The vorticity at which a superconducting ring nucleates in a non-uniform field

The linearized Ginzburg–Landau operator H = (−i∇ − A)² acts on the continuum ring 2/3 < r < 1, with ψ = 0 at r = 2/3 and ∂ψ/∂r = −½ψ at r = 1. The field is B = 4 + 12r², in the hole too, so A_φ = 2r + 3r³. Which angular factor e^(imφ) has the lowest level E, and what is E?

Bounds are rounded outwards (lower ones down, upper ones up). Gaps come from the printed numbers.

The enclosed flux is Φ = 2r² + 3r⁴ quanta, and sector m has the potential (m − Φ)²/r². Since 40/27 ≤ Φ ≤ 5, any m < 1 or m > 5 has a higher potential everywhere than the nearer of those two, and can't be lowest. Put r = 2/3 + (1/3)x and call the radial function f(x). For f > 0 obeying the boundary conditions, a sector's lowest level lies within the range of Hf/f (Barta). When its numerator and denominator are expanded in x^j(1 − x)^(n − j), with n the larger degree, Hf/f is a weighted mean of the ratios of their coefficients. Numerical solutions suggest separating the sectors at 23.09.

m = 4: Hf = [−(2916 + 2916x + 729x²)f″ − (1458 + 729x)f′ + (4624 − 7616x − 944x² + 2272x³ + 1660x⁴ + 592x⁵ + 124x⁶ + 16x⁷ + x⁸)f]/(324 + 324x + 81x²), with f′(1) = −(1/6)f(1).
  f = x(244 − 61x − 19x² − 84x³ + 63x⁴ − 11x⁵), f′ = 244 − 122x − 57x² − 336x³ + 315x⁴ − 66x⁵,
  Hf/f = (1816432 + 1392366x + 26099x² − 1823134x³ + 1125773x⁴ − 162672x⁵ − 203940x⁶ − 828x⁷ + 26772x⁸ + 8255x⁹ − 63x¹⁰ − 440x¹¹ − 113x¹² − 11x¹³)/(79056 + 59292x − 6156x² − 38313x³ − 8343x⁴ + 10044x⁵ + 1539x⁶ − 891x⁷).
The ratios are 1816432/79056 ≈ 22.977, 25005982/1087020 ≈ 23.004, 158416187/6871716 ≈ 23.053, 609859663/26417259 ≈ 23.086, 1589399278/68839227 ≈ 23.089, 2959203744/128289744 ≈ 23.067, 4048610286/175771863 ≈ 23.033, 4121324802/179146404 ≈ 23.005, 3121606656/135743607 ≈ 22.996, 1737176733/75489732 ≈ 23.012, 689951844/29938653 ≈ 23.046, 184966740/8016813 ≈ 23.072, 29941488/1299078 ≈ 23.048, 2204496/96228 ≈ 22.909, all below 23.09.

m = 1: Hf = [−(2916 + 2916x + 729x²)f″ − (1458 + 729x)f′ + (169 + 1456x + 3916x² + 3568x³ + 1822x⁴ + 592x⁵ + 124x⁶ + 16x⁷ + x⁸)f]/(324 + 324x + 81x²).
  f = x(12 − 3x − 5x² + 2x³), f′ = 12 − 6x − 15x² + 8x³,
  Hf/f = (107004 + 65079x − 7064x² + 798x³ − 5508x⁴ − 8370x⁵ − 2262x⁶ + 504x⁷ + 528x⁸ + 165x⁹ + 27x¹⁰ + 2x¹¹)/(3888 + 2916x − 1620x² − 1215x³ + 243x⁴ + 162x⁵).
The ratios are 107004/3888 ≈ 27.52, 1242123/45684 ≈ 27.19, 6528946/241380 ≈ 27.05, 20521437/756945 ≈ 27.11, 42867372/1565163 ≈ 27.39, 62484480/2240379 ≈ 27.89, 64822230/2265003 ≈ 28.62, 47814570/1617165 ≈ 29.57, 24536196/799065 ≈ 30.71, 8322750/260253 ≈ 31.98, 1674513/50301 ≈ 33.29, 150903/4374 ≈ 34.50, all above 23.09.

m = 2: Hf = [−(2916 + 2916x + 729x²)f″ − (1458 + 729x)f′ + (196 − 1568x + 2296x² + 3136x³ + 1768x⁴ + 592x⁵ + 124x⁶ + 16x⁷ + x⁸)f]/(324 + 324x + 81x²).
  f = x(12 − 3x − 5x² + 2x³), f′ = 12 − 6x − 15x² + 8x³,
  Hf/f = (107328 + 28710x − 17567x² + 15648x³ − 2808x⁴ − 9288x⁵ − 2856x⁶ + 396x⁷ + 528x⁸ + 165x⁹ + 27x¹⁰ + 2x¹¹)/(3888 + 2916x − 1620x² − 1215x³ + 243x⁴ + 162x⁵).
The ratios are 107328/3888 ≈ 27.60, 1209318/45684 ≈ 26.47, 6172573/241380 ≈ 25.57, 18858615/756945 ≈ 24.91, 38353404/1565163 ≈ 24.50, 54548208/2240379 ≈ 24.35, 55365750/2265003 ≈ 24.44, 40077774/1617165 ≈ 24.78, 20244492/799065 ≈ 25.34, 6777999/260253 ≈ 26.04, 1348650/50301 ≈ 26.81, 120285/4374 ≈ 27.50, all above 23.09.

m = 3: Hf = [−(2916 + 2916x + 729x²)f″ − (1458 + 729x)f′ + (1681 − 4592x + 676x² + 2704x³ + 1714x⁴ + 592x⁵ + 124x⁶ + 16x⁷ + x⁸)f]/(324 + 324x + 81x²).
  f = x(408 − 102x − 102x² − 54x³ + 77x⁴ − 17x⁵), f′ = 408 − 204x − 306x² − 216x³ + 385x⁴ − 102x⁵,
  Hf/f = (3065304 + 2372742x − 1044192x² − 1523064x³ + 964508x⁴ − 181617x⁵ − 200520x⁶ + 37656x⁷ + 40170x⁸ + 8016x⁹ − 1482x¹⁰ − 930x¹¹ − 195x¹² − 17x¹³)/(132192 + 99144x − 33048x² − 58806x³ − 810x⁴ + 15066x⁵ + 729x⁶ − 1377x⁷).
The ratios are 3065304/132192 ≈ 23.188, 42221694/1817640 ≈ 23.229, 266522424/11467656 ≈ 23.241, 1020268740/43928082 ≈ 23.226, 2641998908/113922450 ≈ 23.191, 4887222933/211115970 ≈ 23.149, 6644991120/287493057 ≈ 23.114, 6724782540/291190626 ≈ 23.094, 5065441722/219314547 ≈ 23.097, 2804343174/121295880 ≈ 23.120, 1108636146/47882583 ≈ 23.153, 296161596/12777912 ≈ 23.178, 47881449/2066715 ≈ 23.168, 3536379/153090 ≈ 23.100, all above 23.09.

m = 5: Hf = [−(2916 + 2916x + 729x²)f″ − (1458 + 729x)f′ + (9025 − 10640x − 2564x² + 1840x³ + 1606x⁴ + 592x⁵ + 124x⁶ + 16x⁷ + x⁸)f]/(324 + 324x + 81x²).
  f = x(52 − 13x + 7x² − 28x³ + 12x⁴), f′ = 52 − 26x + 21x² − 112x³ + 60x⁴,
  Hf/f = (422644 + 193989x + 465472x² − 658896x³ + 229164x⁴ − 33102x⁵ − 72294x⁶ − 19524x⁷ + 3408x⁸ + 3731x⁹ + 1047x¹⁰ + 164x¹¹ + 12x¹²)/(16848 + 12636x + 2268x² − 7857x³ − 4617x⁴ + 1620x⁵ + 972x⁶).
The ratios are 422644/16848 ≈ 25.09, 5265717/214812 ≈ 24.51, 30493855/1253232 ≈ 24.33, 107646899/4416363 ≈ 24.37, 256462305/10451430 ≈ 24.54, 432687012/17467488 ≈ 24.77, 528660414/21104712 ≈ 25.05, 470319768/18544302 ≈ 25.36, 301657662/11744028 ≈ 25.69, 135550098/5221260 ≈ 25.96, 40264371/1545480 ≈ 26.05, 7027560/273375 ≈ 25.71, 535815/21870 ≈ 24.50, all above 23.09.

So the ground state has m = 4. Polynomials fitted to flatten Hf/f about the numerical energies, checked exactly, for it and for m = 3, which lies about 0.118 higher:
degree | E ≥ | E ≤ | m = 3 level ≥ | ≤ | E's gap/splitting | seconds
3 | 20.4 | 29.5 | 17 | 32 | 77 | 0.007
4 | 20.1 | 29.6 | 21.3 | 27.1 | 81 | 0.01
6 | 22.990 | 23.053 | 23.111 | 23.169 | 0.53 | 0.02
8 | 23.0184 | 23.0247 | 23.1384 | 23.1415 | 0.053 | 0.02
11 | 23.021533 | 23.021550 | 23.1399365 | 23.1399409 | 1.4e-4 | 0.02
15 | 23.0215417611 | 23.0215417665 | 23.1399386411 | 23.1399386424 | 4.6e-8 | 0.04

The candidate sectors' lowest levels are about 30.812 (m = 1), 25.729 (m = 2), 23.140 (m = 3), 23.022 (m = 4) and 25.346 (m = 5).

The lowest sector as B is scaled:
factor | m | lower | upper
0.3 | 1 | 21.9769 | 21.9770
0.55 | 2 | 22.1621 | 22.1622
0.85 | 3 | 22.5279 | 22.5280
1 | 4 | 23.0215 | 23.0216
1.1 | 4 | 22.9658 | 22.9659
So E is lower at factor 1.1 than at 1, although the field is stronger.